Barta bounds for the 4fφ level of SiH¹⁴⁺ at R = 0.8

An electron in ℝ³ has H = −½Δ − 14/r_A − 1/r_B in atomic units, with A and B fixed 0.8 apart. With ξ = (r_A+r_B)/0.8 and η = (r_B−r_A)/0.8, 4fφ is ρ³e^(3iφ)f(ξ)g(η), in cylindrical ρ and φ, where f has no node and g has no node. We enclose its energy E without any integral.

Bounds are rounded outwards (lower ones down, upper ones up). Gaps come from the printed bounds.

The atomic ψ = ρ³e^(3iφ)exp(−(7/2)r_A) has Hψ/ψ = −49/8 − 1/r_B, which has no floor. With both cusps, ρ³e^(3iφ)exp(−(7/2)r_A − (1/4)r_B) has Hψ/ψ = −197/32 − (7/8)cos θ, where AB subtends θ at the electron, so −225/32 ≤ E ≤ −169/32.

For E = −(25/8)p², 2r_Ar_B(H−E) acts on fg as the sum of
X = −(ξ²−1)∂² − 8ξ∂ + p²(ξ²−1) − 12ξ and Y = −(1−η²)∂² + 8η∂ + p²(1−η²) − 10.4η.
X's lowest eigenvalue α and Y's lowest β grow with p and cancel at 4fφ, so α + β ≥ 0 at some p proves E ≥ −(25/8)p². By Barta's inequality they lie within the ranges of Xf/f and Yg/g for positive trial functions.

From below, take p = 1.483, t = (ξ−1)/(ξ+1) in [0,1), and f = (ξ+1)^(0.046) e^(−1.483ξ)h(t). Then Xf/f has the term (2.966×4.046 − 12)ξ ≥ 0.000436, and the rest is −0.3204 − 0.1401t − [t(1−t)²h″ + (4 − 7.84t − 2.092t²)h′]/h. Put h = exp(∫v dt) with v = 0.014. That makes the rest
−0.3764 − 0.0306t + 0.0297t² − 0.0002t³,
whose turning and end values are −0.3764 at t = 0, −0.3843 at 0.52 and −0.3775 at 1. Adding the ξ term's 0.000436, α ≥ −0.384.
Put g = exp(∫v dη) with v = 1.308 + 0.059η. Then Yg/g = 2.1993 − 10.4η − 2.1993η² − (1−η²)(1.7699 + 0.1543η + 0.0035η²) + 8η(1.308 + 0.059η)
= 0.4294 − 0.0903η + 0.0391η² + 0.1543η³ + 0.0035η⁴,
whose turning and end values are 0.4080 at η = −1, 0.4656 at −0.54, 0.4092 at 0.36 and 0.5360 at 1. So β ≥ 0.408, α + β ≥ 0.024, and E ≥ −(25/8)(1.483)² ≥ −6.873. Here and below, coefficients are shown rounded, but each step and value uses the exact ones.

From above, take p = 1.475, and f = (ξ+1)^(0.06) e^(−1.475ξ)h(t). Then Xf/f has the term (2.95×4.06 − 12)ξ ≤ −0.023, and the rest is −0.417 − 0.1836t − [t(1−t)²h″ + (4 − 7.78t − 2.12t²)h′]/h. Put h = exp(∫v dt) with v = 0.02. That makes the rest
−0.497 − 0.0284t + 0.0432t² − 0.0004t³,
whose turning and end values are −0.4970 at t = 0, −0.5017 at 0.33 and −0.4826 at 1. Adding the ξ term's −0.023, α ≤ −0.505.
Put g = exp(∫v dη) with v = 1.32 + 0.04η. Then Yg/g = 2.1756 − 10.4η − 2.1756η² − (1−η²)(1.7824 + 0.1056η + 0.0016η²) + 8η(1.32 + 0.04η)
= 0.3932 + 0.0544η − 0.0748η² + 0.1056η³ + 0.0016η⁴,
which runs from 0.1600 at η = −1 to 0.4800 at 1. So β ≤ 0.480, α + β ≤ −0.025, and E ≤ −(25/8)(1.475)² ≤ −6.798.

At p = 1.483, α's floor −0.384 becomes −0.47 without the coefficient 0.014. At p = 1.483, β's floor 0.408 becomes −9.93 without the coefficient 1.308 and −0.07 without the coefficient 0.059. Without (ξ+1)^(0.046), Xf/f would fall like −0.136ξ and give no bound.

Tuning p and the polynomials in the two exponents, of the listed degrees in t and η, gives these bounds on E. It starts from a fit to the finite-difference results below. The slack is how far the floors lie under α and β at the true p.
degrees | lower | upper | gap/(−E) | slack under α, β | time
0, 0 | −14.9 | −3.4 | 168% | 0.08, 11 | 4 ms
0, 1 | −7.04 | −6.81 | 3.4% | 0.08, 0.4 | 30 ms
1, 2 | −6.864 | −6.852 | 0.17% | 0.0004, 0.02 | 60 ms
1, 3 | −6.8584 | −6.8544 | 0.058% | 0.0004, 0.002 | 60 ms
2, 4 | −6.857501 | −6.857435 | 0.00096% | 3×10⁻⁵, 8×10⁻⁵ | 80 ms
3, 6 | −6.85746135 | −6.85746107 | 4.1×10⁻⁶% | <10⁻⁶, <10⁻⁶ | 0.1 s

Finite differences, uncertified, give E ≈ −6.85746 and α = −β ≈ −0.4203. At degree 2, the best Yg/g touches its floor at −1.00 (weight 0.07) and 0.37 (weight 0.93), the weights being the Lagrange multipliers of the search for the highest floor. As a distribution these have ⟨η⟩ = 0.27 and ⟨η²⟩ = 0.20, against the true 0.28 and 0.17.